²⁷Al in the d5/2–s1/2–d3/2 shell model with a surface delta force, spin 5/2

²⁷Al is modelled as five protons and six neutrons outside an inert ¹⁶O core, in the finite basis of the orbits 0d5/2, 1s1/2 and 0d3/2 at ε = 0, 0.9 and 5.1 MeV. They interact only through the surface delta force −4πA δ(Ω₁₂), with all radial integrals set to 1 and A = 1.2 MeV for pairs of isospin 0 and 1 MeV for isospin 1. Bound E, the lowest of the 12,878 levels with spin I = 5/2.

Bounds are rounded outwards (lower ones down, upper ones up). Gaps come from the printed numbers, and each set of other percentages is rounded to sum to 100%, counting any unlisted rest.

Diagonal elements of the interaction V, in MeV:
d5/2–d5/2, J = 0…5: −3.00, −1.95, −0.69, −1.10, −0.29, −1.71
d5/2–s1/2, J = 2, 3: −0.96, −2.40 (T = 0) and −1.20, 0 (T = 1)
d5/2–d3/2, J = 1…4: −4.32, −1.71, −0.89, −1.71 (T = 0) and 0, −0.34, 0, −1.14 (T = 1)
s1/2–s1/2, J = 0, 1: −1.00, −1.20
s1/2–d3/2, J = 1, 2: −2.40, −1.44 (T = 0) and 0, −0.80 (T = 1)
d3/2–d3/2, J = 0…3: −2.00, −1.44, −0.40, −1.44
Between J = 0 pairs in d5/2, s1/2, d3/2, V ≈ [−3.00, −1.73, −2.45; −1.73, −1.00, −1.41; −2.45, −1.41, −2.00].

Average over all determinants of protons (d5/2)⁵, neutrons (d5/2)⁶. Pair counts times means of the unrounded V, isospin 0 then 1, are 17.5·(−1.543) + 37.5·(−0.600) for d5/2–d5/2. With Σε = 0, this centroid, taken without regard to spin, is −49.50.

H is the sum over 55 pairs of V + (ε₁ + ε₂)/10, whose lowest eigenvalues, with their (J, T), are at least −6.841 (1, 0), −5.664 (0, 1), −3.985 (3, 0) and −3.681 (2, 0). So E ≥ 55·(−6.841) ≥ −376.26. By Sasaki's bound one pair state holds at most (11 − 1)/2 = 5 pairs, so filling the multiplets gives E ≥ 15·(−6.841) + 15·(−5.664) + 25·(−3.985) ≥ −287.20.

Minimizing ⟨H⟩ over two-body density matrices that obey necessary conditions gives a lower bound. Coupled to good angular momentum, the matrix has 63 entries, with ⟨I²⟩ = 35/4 (which fixes the spin only on average) and ⟨T²⟩ ≥ 3/4. D, Q and G require ⟨O†O⟩ ≥ 0 for O = aa, a†a† and a†a, and T1 and T2 require ⟨O†O + OO†⟩ ≥ 0 for a†a†a† and a†a†a, in blocks labelled by the rank and isospin of O. Where a row's optimum clearly violates a block not yet imposed, one is named.
conditions | blocks, largest size | E ≥ | gap | violated eigenvalue | time
D | 10, 5 | −215.05 | 988% | G(1, 0): −6.3 | 30 ms
DQ | 20, 5 | −212.91 | 974% | G(1, 0): −4.5 | 50 ms
DG | 22, 8 | −78.06 | 88% | Q(3, 0): −0.024 | 50 ms
DQG | 32, 8 | −78.04 | 88% | T1(1/2, 1/2): −0.27 | 50 ms
+T1 | 45, 22 | −75.70 | 72% | T2(5/2, 1/2): −0.14 | 0.2 s
+T2 | 60, 66 | −70.87 | 40% | – | 0.9 s
From above, diagonalization (64,299 states, 10 s) gives −64.72. So −70.87 ≤ E ≤ −64.72 MeV, with the lower bound from the +T2 row, whose own certificate isn't printed. Gaps to that upper bound are shares of 15.22 MeV, the trial state's gain below the centroid.

In the trial state, the DQG certificate's squares make up its gap of 13.32 MeV (G 86%, D 13%, Q 1%). Of its 12 G blocks, these matter most. Listed, from unrounded values, are the lowest eigenvalue at the DQ optimum, the MeV lost if the block is dropped, its squares' value in the trial state, and the main transitions in its leading square.
block | eigenvalue | loss | value | transitions
(2, 1) | −0.93 | 12 | 2.24 | 29% s1/2→d5/2, 27% d3/2→s1/2, 22% d3/2→d5/2
(1, 0) | −4.50 | 11 | 0.78 | 55% d3/2→d5/2, 19% d3/2→d3/2, 14% d5/2→d3/2
(1, 1) | −2.17 | 10 | 2.58 | 45% d3/2→d5/2, 23% d5/2→d5/2, 16% d5/2→d3/2
(3, 0) | −2.96 | 5.7 | 2.05 | 37% d5/2→s1/2, 24% s1/2→d5/2, 22% d5/2→d5/2
(3, 1) | −0.74 | 3.7 | 2.49 | 28% d5/2→s1/2, 28% d5/2→d5/2, 23% s1/2→d5/2
(2, 0) | −3.65 | 2.1 | 1.06 | 43% d3/2→d5/2, 19% d3/2→s1/2, 13% s1/2→d3/2
(0, 1) | −1.82 | 0.16 | 0.17 | 60% d5/2→d5/2, 40% d3/2→d3/2

The orbits' occupations (uncertified), and the number of pairs in the fullest J = 0 isotriplet:
optimum | d5/2 | s1/2 | d3/2 | pairs
DQ | 6.00 | 2.00 | 3.00 | 33.95
DQG | 6.12 | 2.22 | 2.66 | 2.30
+T1 | 6.54 | 2.15 | 2.31 | 2.45
+T2 | 7.18 | 2.26 | 1.56 | 2.31
diagonalization | 7.25 | 2.29 | 1.45 | 2.18

With ⟨H⟩ ≤ −64.72 added, the last rung proves that the lowest state has, on average, 4.96 to 9.67 nucleons in d5/2, 0.38 to 3.74 in s1/2 and 0.15 to 3.61 in d3/2. So d5/2 holds at least 1.33 fewer than the 11 of simple filling.